The vorticity at which a superconducting disc nucleates in a non-uniform field

The linearized Ginzburg–Landau operator H = (−i∇ − A)² acts on the continuum disc r < 1, with ∂ψ/∂r = 0 at r = 1. The field is B = 4 + 8r², plus a line of 0.5 flux quanta at the centre, where ψ vanishes, so A_φ = 0.5/r + 2r + 2r³. Which angular factor e^(imφ) has the lowest level E, and what is E?

Bounds, including those on the potential, are rounded outwards (lower ones down, upper ones up). Gaps come from the printed numbers.

The enclosed flux is Φ = 0.5 + 2r² + 2r⁴ quanta, and sector m has the potential (m − Φ)²/r². Since 0.5 ≤ Φ ≤ 4.5, any m < 0 or m > 5 has a higher potential everywhere than the nearer of those two, and can't be lowest. Put x = r² and write the radial function as r^|m − 0.5| f(x). For f > 0 obeying the boundary conditions, a sector's lowest level lies within the range of Hf/f (Barta). When its numerator and denominator are expanded in x^j(1 − x)^(n − j), with n the larger degree, Hf/f is a weighted mean of the ratios of their coefficients. Numerical solutions suggest separating the sectors at 4.

The potential alone exceeds 4.7 for m = 0.

m = 2: Hf = −4x f″ − 10f′ − (6 + 2x − 8x² − 4x³)f, with f′(1) = −(3/4)f(1).
  f = 33 − 32x + 8x² + 6x³ − 4x⁴ + x⁵, f′ = −32 + 16x + 18x² − 16x³ + 5x⁴,
  Hf/f = (122 − 98x − 44x² + 176x³ − 182x⁴ + 82x⁵ − 10x⁶ − 8x⁷ + 4x⁸)/(33 − 32x + 8x² + 6x³ − 4x⁴ + x⁵).
The ratios are 122/33 ≈ 3.70, 878/232 ≈ 3.78, 2686/708 ≈ 3.79, 4686/1230 ≈ 3.81, 5148/1336 ≈ 3.85, 3636/933 ≈ 3.90, 1602/411 ≈ 3.90, 396/105 ≈ 3.77, 42/12 ≈ 3.50, all below 4.

m = 1: Hf = −4x f″ − 6f′ − (2 − 2x − 8x² − 4x³)f, with f′(1) = −(1/4)f(1).
  f = 66 − 68x + 27x² + 8x³ − 8x⁴ + 3x⁵, f′ = −68 + 54x + 24x² − 32x³ + 15x⁴,
  Hf/f = (276 − 272x + 2x² + 334x³ − 354x⁴ + 150x⁵ − 26x⁶ − 8x⁷ + 12x⁸)/(66 − 68x + 27x² + 8x³ − 8x⁴ + 3x⁵).
The ratios are 276/66 ≈ 4.18, 1936/460 ≈ 4.21, 5826/1399 ≈ 4.16, 10090/2438 ≈ 4.14, 11146/2677 ≈ 4.16, 8050/1907 ≈ 4.22, 3686/866 ≈ 4.26, 960/231 ≈ 4.16, 114/28 ≈ 4.07, all above 4.

m = 3: Hf = −4x f″ − 14f′ − (10 + 6x − 8x² − 4x³)f, with f′(1) = −(5/4)f(1).
  f = 14 − 16x + 7x² − x³, f′ = −16 + 14x − 3x²,
  Hf/f = (84 − 176x + 204x² − 104x³ − 2x⁴ + 20x⁵ − 4x⁶)/(14 − 16x + 7x² − x³).
The ratios are 84/14 ≈ 6.00, 328/68 ≈ 4.82, 584/137 ≈ 4.26, 632/147 ≈ 4.30, 410/89 ≈ 4.61, 144/29 ≈ 4.97, 22/4 ≈ 5.50, all above 4.

m = 4: Hf = −4x f″ − 18f′ − (14 + 10x − 8x² − 4x³)f, with f′(1) = −(7/4)f(1).
  f = 16 − 17x + 5x², f′ = −17 + 10x,
  Hf/f = (82 − 142x + 228x² − 122x³ − 28x⁴ + 20x⁵)/(16 − 17x + 5x²).
The ratios are 82/16 ≈ 5.13, 268/63 ≈ 4.25, 480/97 ≈ 4.95, 530/73 ≈ 7.26, 254/27 ≈ 9.41, 38/4 ≈ 9.50, all above 4.

m = 5: Hf = −4x f″ − 22f′ − (18 + 14x − 8x² − 4x³)f, with f′(1) = −(9/4)f(1).
  f = 18 − 19x + 5x², f′ = −19 + 10x,
  Hf/f = (94 − 170x + 320x² − 150x³ − 36x⁴ + 20x⁵)/(18 − 19x + 5x²).
The ratios are 94/18 ≈ 5.22, 300/71 ≈ 4.23, 580/109 ≈ 5.32, 730/81 ≈ 9.01, 414/29 ≈ 14.28, 78/4 ≈ 19.50, all above 4.

So the ground state has m = 2. Polynomials fitted to flatten Hf/f about the numerical energies, checked exactly, for it and for m = 1, which lies about 0.390 higher:
degree | E ≥ | E ≤ | m = 1 level ≥ | ≤ | E's gap/splitting | seconds
3 | 3.63 | 3.96 | 4.05 | 4.31 | 0.85 | 0.009
4 | 3.742 | 3.828 | 4.11 | 4.24 | 0.22 | 0.01
6 | 3.78430 | 3.78499 | 4.17457 | 4.17548 | 0.0018 | 0.01
8 | 3.784636 | 3.784653 | 4.174998 | 4.175030 | 4.4e-5 | 0.02
11 | 3.784644320 | 3.784644334 | 4.175013992 | 4.175014026 | 3.6e-8 | 0.05

The candidate sectors' lowest levels are about 9.998 (m = 0), 4.175 (m = 1), 3.785 (m = 2), 4.833 (m = 3), 7.735 (m = 4) and 12.634 (m = 5). The commutator bound H ≥ B would claim 4, which is false here: it omits a boundary term.

The lowest sector as B is scaled, with the flux line fixed:
factor | m | lower | upper
0.3 | 1 | 1.0099 | 1.0100
0.55 | 1 | 1.5855 | 1.5856
0.85 | 1 | 3.1422 | 3.1423
1 | 2 | 3.7846 | 3.7847
1.1 | 2 | 4.3044 | 4.3045